A particle in a polyomino of 22 squares

· · A · · ·
· B C D E F
· G H I J K
L M N O P ·
Q R S T U ·
· · V · · ·

A to V are unit squares. Bound the lowest eigenvalue λ of the continuum −∇² in the lettered region, with ψ = 0 on its walls. Which shared edges matter most to the lower bound?

Bounds are rounded outwards (lower ones down, upper ones up). Gaps, losses and percentages come from the printed bounds.

Enlarging the region lowers λ, so the enclosing 6×6 box gives λ ≥ π²(1/36 + 1/36) ≥ 0.5483. Rounding it into a disc of the same area 22 also lowers it (Faber–Krahn), so λ ≥ 2.4048²π/22 ≥ 0.8258. Along a wall-to-wall chord of length ℓ, the kinetic energy is at least π²/ℓ² per unit probability. Summed over the axis-parallel chords through a point, 1/ℓ² is 1/36 + 1/25 = 61/900 in C, H, N and S; 1/25 + 1/16 = 41/400 in B, D, E, G, I, J, M, O, P, R, T and U; 1/25 + 1/4 = 29/100 in F, K, L and Q; 1/36 + 1 = 37/36 in A and V. So λ ≥ 61π²/900 ≥ 0.6689.

The inscribed 4×4 rectangle BCDEGHIJMNOPRSTU gives λ ≤ π²/8 ≤ 1.234. A better trial state mixes the normalized ground states of four rectangles, each extended by zero: u₁ on BCDEGHIJMNOPRSTU (4×4, level 1.234), u₂ on BCDEFGHIJK (5×2, level 2.863), u₃ on LMNOPQRSTU (5×2, level 2.863) and u₄ on ACHNSV (1×6, level 10.15). Where they overlap, (∫uᵢuⱼ, ∫∇uᵢ·∇uⱼ) is (0.558, 0.565) for u₁u₂ and u₁u₃; (0.542, 0.484) for u₁u₄; (0.283, 0.190) for u₂u₄; (0.349, 0.235) for u₃u₄. These are rounded to the safe side, and ψ = 50u₁ + 4u₂ + 4u₃ + u₄ has ∫ψ² ≥ 3038.656 and ∫|∇ψ|² ≤ 3690.566, so λ ≤ 1.215.

Hersch's method gives each shared edge its own number p, and adds p∫ψ² over that edge to the energy on one side and −p∫ψ² on the other, which changes nothing in total. Each square then separates into intervals with these Robin coefficients at their ends (∞ at walls), and λ is at least the lowest square's level. The table gives each interval's two coefficients and its ground state, with rounded constants and coordinates measured within the square, and adds up the exact levels, each rounded down.

square | x ends: ground state | y ends: ground state | level ≥
A | (∞, ∞): sin(πx) | (−2.98, ∞): sinh(2.96(1−y)) | 9.869 − 8.787 = 1.082
B | (∞, −0.97): sin(0.299x) | (−0.65, ∞): sin(0.990(1−y)) | 0.089 + 0.979 = 1.068
C | (0.97, 0.18): cos(0.969x − 0.79) | (−0.7, 2.98): sin(0.331(1−y) + 0.11) | 0.939 + 0.109 = 1.048
D | (−0.18, 0.45): cos(0.416x + 0.41) | (−0.69, ∞): sin(0.935(1−y)) | 0.173 + 0.874 = 1.047
E | (−0.45, 0.99): sin(0.283(1−x) + 0.28) | (−0.65, ∞): sin(0.990(1−y)) | 0.080 + 0.979 = 1.059
F | (−0.99, ∞): sin(0.173(1−x)) | (−0.63, ∞): sin(1.02(1−y)) | 0.029 + 1.031 = 1.060
G | (∞, −0.64): sin(1.00x) | (−0.36, 0.65): sin(0.226(1−y) + 0.33) | 1.005 + 0.051 = 1.056
H | (0.64, 0.01): cos(0.732x − 0.72) | (−0.04, 0.7): cos(0.717y + 0.056) | 0.535 + 0.514 = 1.049
I | (−0.01, 0.56): cos(0.677x + 0.015) | (0.03, 0.69): cos(0.770y − 0.039) | 0.457 + 0.592 = 1.049
J | (−0.56, 1.72): sin(0.376(1−x) + 0.22) | (0.35, 0.65): cos(0.952y − 0.35) | 0.141 + 0.905 = 1.046
K | (−1.72, ∞): sinh(1.58(1−x)) | (∞, 0.63): sin(1.89y) | −2.497 + 3.580 = 1.083
L | (∞, −1.72): sinh(1.58x) | (0.63, ∞): sin(1.89(1−y)) | −2.497 + 3.580 = 1.083
M | (1.72, −0.51): sin(0.486x + 0.28) | (0.53, 0.36): cos(0.907y − 0.53) | 0.236 + 0.822 = 1.058
N | (0.51, 0.04): cos(0.692x − 0.63) | (0.64, 0.04): cos(0.756y − 0.70) | 0.479 + 0.570 = 1.049
O | (−0.04, 0.68): cos(0.708x + 0.056) | (0.73, −0.03): cos(0.739y − 0.78) | 0.501 + 0.545 = 1.046
P | (−0.68, ∞): sin(0.949(1−x)) | (0.81, −0.35): sin(0.391y + 0.45) | 0.900 + 0.152 = 1.052
Q | (∞, −0.99): sin(0.173x) | (∞, −0.63): sin(1.02y) | 0.029 + 1.031 = 1.060
R | (0.99, −0.62): sinh(0.466x + 0.51) | (∞, −0.53): sin(1.13y) | −0.218 + 1.284 = 1.066
S | (0.62, 0.27): cos(0.897x − 0.60) | (2.98, −0.64): sin(0.491y + 0.16) | 0.804 + 0.241 = 1.045
T | (−0.27, 0.82): sin(0.526(1−x) + 0.57) | (∞, −0.73): sin(0.876y) | 0.276 + 0.767 = 1.043
U | (−0.82, ∞): sin(0.722(1−x)) | (∞, −0.81): sin(0.741y) | 0.520 + 0.548 = 1.068
V | (∞, ∞): sin(πx) | (∞, −2.98): sinh(2.96y) | 9.869 − 8.787 = 1.082

Hence λ ≥ 1.043, set by T. Subdividing tightens this. Each row below uses the optimal p on its grid for the lower bound, and Rayleigh–Ritz with piecewise biquadratic functions for the upper one. Graded parts grow as 1:3:5:… from both ends.

parts per side | numbers p | functions | lower | upper | gap/upper | time
1 | 32 | 65 | 1.051 | 1.105 | 4.9% | 10 ms
2 equal | 152 | 305 | 1.068 | 1.100 | 2.9% | 30 ms
4 equal | 656 | 1313 | 1.082 | 1.097 | 1.4% | 70 ms
8 equal | 2720 | 5441 | 1.0890 | 1.0955 | 0.59% | 0.3 s
8 graded | 2720 | 5441 | 1.0917 | 1.0949 | 0.29% | 0.3 s
16 graded | 11072 | 22145 | 1.09387 | 1.09479 | 0.084% | 1.9 s

The certificate's 1.043 closes 81% of the gap between Faber–Krahn's 0.8258 and the upper bound 1.09479.

The undivided squares give 1.051 with optimal p. Here one edge at a time is held at p = 0, a plain Neumann cut, and the others are re-optimized.

edge | size of its best p | λ ≥ | loss
S–V | 2.99 | 0.975 | 0.076
L–M | 1.73 | 0.988 | 0.063
A–C | 2.99 | 0.989 | 0.062
O–T | 0.72 | 0.990 | 0.061
C–H | 0.70 | 0.990 | 0.061
D–I | 0.69 | 0.991 | 0.060
N–S | 0.64 | 0.993 | 0.058
O–P | 0.69 | 0.995 | 0.056
J–K | 1.73 | 0.996 | 0.055
G–H | 0.64 | 0.998 | 0.053
I–J | 0.56 | 1.005 | 0.046
M–N | 0.52 | 1.008 | 0.043
B–C | 0.98 | 1.023 | 0.028
E–J | 0.65 | 1.029 | 0.022

No other edge costs more than the last row.